Charge transfer with three strictly correlated electrons on 10 sites of a simple cubic lattice

A finite lattice model has three electrons, at most one per site. The sites are A (0,0,0), B (1,0,0), C (0,1,0), D (1,1,0), E (0,2,0), F (6,0,0), G (5,0,1), H (6,0,1), J (5,1,1), K (6,1,1). The Coulomb pair energy 100/r is rounded to w = 100, 71, 58, 50, 45, 24, 24, 20, 20, 19, 18, 17, 16, 16, 16, 16 at squared distances r² = 1, 2, 3, 4, 5, 17, 18, 25, 26, 27, 30, 36, 37, 38, 40, 41. For 0 ≤ x ≤ 0.6 the mean occupations are ρ = A x, B 0.1, C 0.1, D 0.1, E 0.1, F 0.4, G 0.7, H 0.6 − x, J 0.5, K 0.4. A plan is a mixture of configurations (lists of occupied sites) with these means, and V(x) is the least mean repulsion of any plan.

The pair energies are
    B   C   D   E  F  G   H   J   K
A 100 100  71  50 17 20  16  19  16
B      71 100  45 20 24  20  24  19
C         100 100 16 19  16  20  16
D              71 20 24  19  24  20
E                 16 18  16  19  16
F                    71 100  58  71
G                       100 100  71
H                            71 100
J                               100

Lower bounds. For a potential u on the sites, let c be the least of repulsion minus summed u over the 120 configurations. Averaging over a plan gives V(x) ≥ c + Σ u_i ρ_i(x), a line of slope u_A − u_H. Each u below is optimal at the stated x, and a configuration that attains c is in brackets.
1. At x = 0, u = (0, 9, 1, 8, 0, 108, 165, 150, 137, 121) has c = 106 − 287 = −181 (AHJ) and Σuρ = 367.4 − 150x, so V ≥ 186.4 − 150x.
2. At x = 0.6, u = (2, 9, 1, 10, 0, 92, 137, 104, 124, 92) has c = 94 − 218 = −124 (AFJ) and Σuρ = 295.9 − 102x, so V ≥ 171.9 − 102x.
3. Lines 1 and 2 cross at x ≈ 0.30, where u = (2, 9, 1, 10, 0, 108, 137, 120, 124, 108) has c = 94 − 234 = −140 (AFJ) and Σuρ = 318.3 − 118x, so V ≥ 178.3 − 118x.
4. Lines 1 and 3 cross at x ≈ 0.25, where u = (2, 9, 1, 10, 0, 108, 153, 136, 124, 108) has c = 107 − 263 = −156 (AGK) and Σuρ = 339.1 − 134x, so V ≥ 183.1 − 134x.
5. Lines 1 and 4 cross at x ≈ 0.21, where u = (1, 9, 1, 9, 0, 108, 153, 137, 124, 108) has c = 106 − 262 = −156 (AHJ) and Σuρ = 339.6 − 136x, so V ≥ 183.6 − 136x.

Upper bounds. At both ends, and wherever the highest line changes, a plan attains it:
x = 0: 0.4 FGK + 0.2 GHJ + 0.1 BHJ + 0.1 CHJ + 0.1 DHJ + 0.1 EGH costs 0.4·213 + 0.2·271 + 0.1·115 + 0.1·107 + 0.1·114 + 0.1·134 = 186.4.
Lines 1 and 5, x = 2.8/14 = 0.2: 0.2 AHJ + 0.2 FGJ + 0.2 FGK + 0.1 BGK + 0.1 CGK + 0.1 DHJ + 0.1 EGH costs 0.2·106 + 0.2·229 + 0.2·213 + 0.1·114 + 0.1·106 + 0.1·114 + 0.1·134 = 156.4.
Lines 5 and 4, x = 0.5/2 = 0.25: 0.25 AHJ + 0.2 FGJ + 0.15 FGK + 0.1 BGK + 0.1 CGK + 0.05 DGH + 0.05 DHJ + 0.05 EFG + 0.05 EGK costs 0.25·106 + 0.2·229 + 0.15·213 + 0.1·114 + 0.1·106 + 0.05·143 + 0.05·114 + 0.05·105 + 0.05·105 = 149.6.
Lines 4 and 3, x = 4.8/16 = 0.3: 0.2 AHJ + 0.2 FGJ + 0.1 AGK + 0.1 BGK + 0.1 CGK + 0.1 DHJ + 0.1 EFG + 0.1 FGK costs 0.2·106 + 0.2·229 + 0.1·107 + 0.1·114 + 0.1·106 + 0.1·114 + 0.1·105 + 0.1·213 = 142.9.
Lines 3 and 2, x = 6.4/16 = 0.4: 0.2 AGK + 0.2 AHJ + 0.2 FGJ + 0.1 BGK + 0.1 CGK + 0.1 DFJ + 0.1 EFG costs 0.2·107 + 0.2·106 + 0.2·229 + 0.1·114 + 0.1·106 + 0.1·102 + 0.1·105 = 131.1.
x = 0.6: 0.2 AFJ + 0.2 AGJ + 0.2 AGK + 0.1 BGK + 0.1 CGK + 0.1 DFJ + 0.1 EFG costs 0.2·94 + 0.2·139 + 0.2·107 + 0.1·114 + 0.1·106 + 0.1·102 + 0.1·105 = 110.7.
Mixing neighbouring plans attains it in between, so V is exact throughout. Its greatest sag below its end-to-end chord is 5.65, and relative to that the largest gap was 28% with 2 lines, 13% with 3 and 1.5% with 4.

At a kink two potentials are optimal, so their difference stops a combination of counts n from fluctuating:
x | slope | in every optimal plan
0.2 | −150 → −136 | n(AD) − 12n(G) − 13n(HJK) = −25, and also n(ADG) = 1
0.25 | −136 → −134 | n(AD) − n(H) = 0
0.3 | −134 → −118 | n(GH) = 1
0.4 | −118 → −102 | n(FHK) = 1
For any bias b between −134 and −118, V(x) − bx is least at x = 0.3.